Weighted clusters for the spin-1/2 Heisenberg model on an eight-coordinated tetragonal net, J = (0.5, 1, 1)

Spins 1/2 sit on an infinite eight-coordinated tetragonal net. Its 3D cell has four sites (A1 to A4), and A1(0,0,1) is A1 shifted by (0,0,1) cells. Each cell's 16 bonds form three symmetry classes:
class 1, J₁ = 0.5: A1–A1(0,0,1), A2–A2(0,0,1), A3–A3(0,0,1), A4–A4(0,0,1) (making chains)
class 2, J₂ = 1: A1–A2(−1,0,0), A1–A4(0,1,0), A2–A3(0,1,0), A3–A4(1,0,0) (making squares)
class 3, J₃ = 1: A1–A2, A1–A2(0,0,−1), A1–A4, A1–A4(0,0,−1), A2–A3, A2–A3(0,0,−1), A3–A4, A3–A4(0,0,1) (making one-dimensional strands)
H = Σ J Sᵢ·Sⱼ counts each bond once, with ħ = 1. Bound the ground-state energy per site, e.

Bounds are rounded outwards (lower ones down, upper ones up), and a tiny safety margin can shift even round values. Gaps and percentages come from the printed numbers.

Let c₁, c₂, c₃ be the means of ⟨S·S⟩ over each class. Then e = 0.5 c₁ + c₂ + 2c₃. Adding angular momenta shows 2c₂ + 4c₃ ≥ −2 on a six-arm star (A1, A2, A4, A2(−1,0,0), A2(0,0,−1), A4(0,1,0), A4(0,0,−1)) and 2c₁ + 2c₂ + 4c₃ ≥ −5/2 on an eight-arm star. Multiplying by 0.25 and 0.25 and summing gives e ≥ −1.1250.

Any state bounds e from above. These repeat a unit along the given cell vectors, perhaps with commuting or disjoint gates on top, so that interval arithmetic can evaluate them on the infinite lattice.
optimized unit | repeated by | e ≤
four unentangled spins | (1,0,0) (0,1,0) (0,0,1) | −0.625 + 10⁻⁶
four spins with 16 commuting gates exp(−iθSᶻSᶻ), one a bond, in local axes | (1,0,0) (0,1,0) (0,0,1) | −0.7765
one 16-site cluster | (1,0,0) (0,1,0) (0,0,4) | −0.7267
one 16-site cluster joined by four 4-site gates | (1,0,0) (0,1,2) (0,1,−2) | −0.7838

For Anderson's cluster bound, spread one cell's total couplings, 2 for c₁, 4 for c₂ and 8 for c₃, over the matching terms in a cluster, to make an operator W. Averaged over its symmetry copies, ⟨W⟩ = 4e in the ground state, so e ≥ λ/4 for its lowest eigenvalue λ. The weights can be tuned, and other terms added with weights that cancel over equivalent places, since neither changes that average. These are six of 50 clusters tried with tuned weights, each the best trade-off of bound and simplicity in its size range, except IV, picked as a weaker contrast:
I, a class-1 bond with two of its twelve neighbours and two further sites: A1, A1(0,0,1), A2, A4, A3(−1,0,0), A3(0,1,0)
II, A1 with six of its eight neighbours and one further site: A1, A2, A4, A2(0,0,−1), A4(0,0,−1), A3(0,0,−1), A2(−1,0,0), A4(0,1,0)
III, A1 with six of its eight neighbours and three further sites: A1, A2(−1,0,0), A4(0,1,0), A3(−1,1,0), A2, A4, A2(0,0,−1), A4(0,0,−1), A3, A3(0,0,−2)
IV, a class-1 bond with six of its twelve neighbours and four further sites: A1, A1(0,0,1), A2, A4, A3, A3(0,0,−1), A2(0,0,1), A2(0,0,−1), A4(0,0,1), A4(0,0,−1), A3(−1,0,0), A3(0,1,0)
V, A1 with six of its eight neighbours and six further sites: A1, A2, A4, A2(0,0,−1), A4(0,0,−1), A3(0,0,−1), A2(−1,0,0), A4(0,1,0), A3(−1,1,0), A3(−1,0,0), A3(0,1,0), A3(−1,0,−1), A3(0,1,−1)
VI, A1 with six of its eight neighbours and eight further sites: A1, A2, A4, A2(0,0,−1), A4(0,0,−1), A3(0,0,−1), A2(−1,0,0), A4(0,1,0), A3(−1,1,0), A3, A3(0,0,−2), A3(−1,0,0), A3(0,1,0), A3(−1,0,−1), A3(0,1,−1)

The table has certified lower bounds on e, with the number of free weights in brackets. The gap is from a row's best bound to the best trial state's energy, relative to that energy's magnitude, 0.7838.
cluster | sites | bonds by class | equal weights | tuned weights | added pair terms | added four-site terms | gap | seconds
I | 6 | 1+2+4 | −1.1251 | none free | none free | none free | 44% | <0.1
II | 8 | 2+2+8 | −0.9477 | −0.8751 (1) | −0.8751 (2) | −0.8751 (5) | 12% | 0.2
III | 10 | 2+4+8 | −1.2258 | −0.8751 (2) | −0.8751 (4) | none free | 12% | 0.4
IV | 12 | 6+2+16 | −1.2827 | −0.9938 (5) | −0.9704 (9) | −0.9663 (106) | 23% | 12
V | 13 | 4+8+12 | −1.0075 | −0.8744 (5) | −0.8701 (12) | not run | 11% | 2
VI | 15 | 6+8+16 | −0.9660 | −0.8731 (7) | −0.8620 (17) | not run | 10% | 14
On VI, tuned weights close 51% of the gap from −0.9660 and added pair terms 6.1%. The 10 sites of III beat the 12 of IV by 0.0912.

Number the sites of II from 1 to 8. Each row's terms share its weight evenly.
for | terms | equal weight | mean in a ground state of that W | tuned weight
c₁ | 2–4, 3–5 | 2 | −0.250 | 2
c₂ | 1–7, 1–8 | 4 | −0.462 | 4
c₃ | 1–2, 1–3, 1–4, 1–5 | 4 | −0.116 | 8
c₃ | 2–6, 3–6, 4–6, 5–6 | 4 | −0.245 | 0
Equal weights let c₃ be −0.245 on 2–6 but −0.116 on the equivalent 1–2. Tuning gives these two terms the weights 0 and 2.0, and both means become −0.175 in a mixture of the tuned W's lowest states. For total Sᶻ = 1, 2, 3, 4, W's lowest levels are −3.5000, −3.5000, −3.5000, 3.5000, and no other sector goes below the least of them. With these rounded weights, interval Cholesky factorization proves W ≥ −3.5001, so e ≥ −0.8751.

The best lower bound is the table's entry for VI with added pair terms, whose certificate isn't printed. So −0.8620 ≤ e ≤ −0.7838, which is 0.1588 to 0.2370 below the unentangled state's −0.625. Diagonalizing 20 sites with periods (1,1,−2) (1,0,1) (0,1,2) gives an uncertified −0.8440.
uncertified mean | optimum of cluster VI | best trial state | difference × coefficient in e
c₁ | 0.0363 | 0.1968 | 0.0803
c₂ | −0.3472 | −0.3070 | 0.0402
c₃ | −0.2664 | −0.2876 | −0.0424
The last column adds up to 0.0781, which differs from cluster VI's gap of 0.0782 owing to rounding.

Retuning cluster V, without added terms, at other values of J₃ gives these bounds, beside its uncertified means:
J₃ | e ≥ | c₁ | c₂ | c₃
0.25 | −0.7555 | −0.49 | −0.50 | −0.02
0.5 | −0.7751 | −0.48 | −0.48 | −0.06
0.75 | −0.8130 | −0.43 | −0.45 | −0.10
1.25 | −1.0440 | 0.25 | −0.31 | −0.34
1.5 | −1.2178 | 0.25 | −0.29 | −0.35
2 | −1.5721 | 0.25 | −0.27 | −0.36
Used as a trial state at another J₃, the original ground state has energy e + (2c₃)(J₃ − 1), which can't be below that row's bound. Since e ≤ −0.7838, J₃ = 2 gives c₃ ≥ (−1.5721 + 0.7838)/2 ≥ −0.395 and J₃ = 0.25 gives c₃ ≤ (−0.7555 + 0.7838)/(−1.5) ≤ −0.018.